Weighted Anderson clusters for the spin-(½, 2) Heisenberg two-leg ladder

Each cell n ∈ ℤ has spins aₙ and bₙ of lengths ½ and 2 (ħ = 1), and

H = Σₙ [aₙ·aₙ₊₁ + bₙ·bₙ₊₁ + 1.5 aₙ·bₙ].

Bound the ground-state energy per cell, e, by sharing each coupling among its copies in a finite cluster, equally and then optimally.

Gaps and percentage ranges come from the printed, rounded bounds, and the ranges are rounded outwards (lower ends down, upper ends up).

If the translates of K add up to H, then e is at least K's lowest level. All bounds are verified and rounded outwards. On the consecutive sites a₁, b₁, a₂, b₂ (written a₁…b₂), equal shares give

K = a₁·a₂ + b₁·b₂ + (3/4) (a₁·b₁ + a₂·b₂).

For total spin 0, with a₁ + b₁ of length 3/2 or 5/2, the matrix is [[−39/5, −2√6/5], [−2√6/5, −89/20]]. The lowest sectors of K begin at −(49 + √241)/8 ≈ −8.066 for total spin 0 (2 multiplets), −7.153 for 1 (4), −5.325 for 2 (4) and −2.575 for 3 (4). So e ≥ −8.066.

On b₁…b₃, equal shares give

K = a₂·a₃ + (1/2) (b₁·b₂ + b₂·b₃) + (3/4) (a₂·b₂ + a₃·b₃).

The lowest sectors of K begin at −5.011 for total spin 0 (4 multiplets), −6.089 for 1 (12), −7.156 for 2 (17) and −5.653 for 3 (16). So e ≥ −7.156.

The lowest multiplet has ⟨b₁·b₂⟩ = −4.86 and ⟨b₂·b₃⟩ = −4.79; ⟨a₂·b₂⟩ = −1.27 and ⟨a₃·b₃⟩ = −1.37. To first order, moving part of a positive coupling to a copy with a higher mean raises the level. Optimizing and rounding gives

K = a₂·a₃ + 0.5 b₁·b₂ + 0.5 b₂·b₃ + a₂·b₂ + 0.5 a₃·b₃.

The lowest sectors of K begin at −5.041 for total spin 0, −6.094 for 1, −7.1402 for 2 and −5.822 for 3. So e ≥ −7.141. This cluster's −7.139 in the table below uses the shares before rounding.

Matrix-product states of bond dimension χ give e ≤ −6.532 (χ = 2), −6.727 (χ = 4), −6.797 (χ = 8), −6.81599 (χ = 16), −6.821 (χ = 32) and −6.822 (χ = 48). For 7 of the 11 clusters tried, picked by their results, the table has the lower bound with equal shares, that level's total spin, and the bound with optimized shares. A gap is the distance to −6.822 as a fraction of |e| ≈ 6.822.

cluster | spins | states | equal shares | total spin | gap | optimized | gap | time
a₁…b₂ | 4 | 100 | −8.066 | 0 | 18% | −8.066 | 18% | 0.02 s
b₁…b₃ | 5 | 500 | −7.156 | 2 | 4.9% | −7.139 | 4.6% | 0.04 s
b₁…a₄ | 6 | 1000 | −7.105 | 5/2 | 4.1% | −7.097 | 4.0% | 0.1 s
a₁…a₄ | 7 | 2000 | −7.124 | 2 | 4.4% | −7.085 | 3.9% | 0.2 s
b₁…b₄ | 7 | 5000 | −7.159 | ½ | 4.9% | −7.066 | 3.6% | 0.4 s
a₁…b₄ | 8 | 10000 | −7.183 | 0 | 5.3% | −7.060 | 3.5% | 0.8 s
a₁…a₅ | 9 | 20000 | −7.136 | ½ | 4.6% | −7.043 | 3.2% | 2 s

So −7.043 ≤ e ≤ −6.822. The lower bound comes from the row a₁…a₅, whose shares are listed below. On a₁…a₄ optimizing gains 0.039. With the rest kept equal, reweighting aₙ·aₙ₊₁ and bₙ·bₙ₊₁ alone recovers 0.6% of the unrounded gain; aₙ·bₙ alone, 93% (separate gains need not add up).

On a₁…a₅, the rounded shares below, listed from left to right, prove e ≥ −7.043. At the optimum, some state of the lowest level gives all copies of a term one mean. The means are uncertified.

term | copies' means at equal shares | new shares | common mean at the optimum | trial state
aₙ·aₙ₊₁ | −0.29, −0.31, −0.28, −0.24 | 0.18, 0.33, 0.32, 0.17 | −0.282 | −0.280
bₙ·bₙ₊₁ | −5.07, −4.36, −5.07 | 0.22, 0.49, 0.29 | −4.749 | −4.538
aₙ·bₙ | −1.43, −1.28, −1.28, −1.38 | 0.04, 0.57, 0.68, 0.21 | −1.341 | −1.337

The classical energy is −5.75, so fluctuations deepen it by 18.6 to 22.5%. Linear spin-wave theory gives −6.7677, above [−7.043, −6.822].

With coupling J on aₙ·bₙ, the cluster b₁…b₃ has these rounded best shares. The upper bounds use χ ≤ 16.

J | equal-share bound | shares of bₙ·bₙ₊₁ | aₙ·bₙ | e ≥ | e ≤
0.375 | −5.894 | 0.5, 0.5 | 21/64, 3/64 | −5.888 | −5.460
0.75 | −6.240 | 0.5, 0.5 | 0.6, 0.15 | −6.226 | −5.865
2.25 | −8.180 | 0.5, 0.5 | 1.5, 0.75 | −8.165 | −7.847
3 | −9.245 | 0.5, 0.5 | 2, 1 | −9.232 | −8.915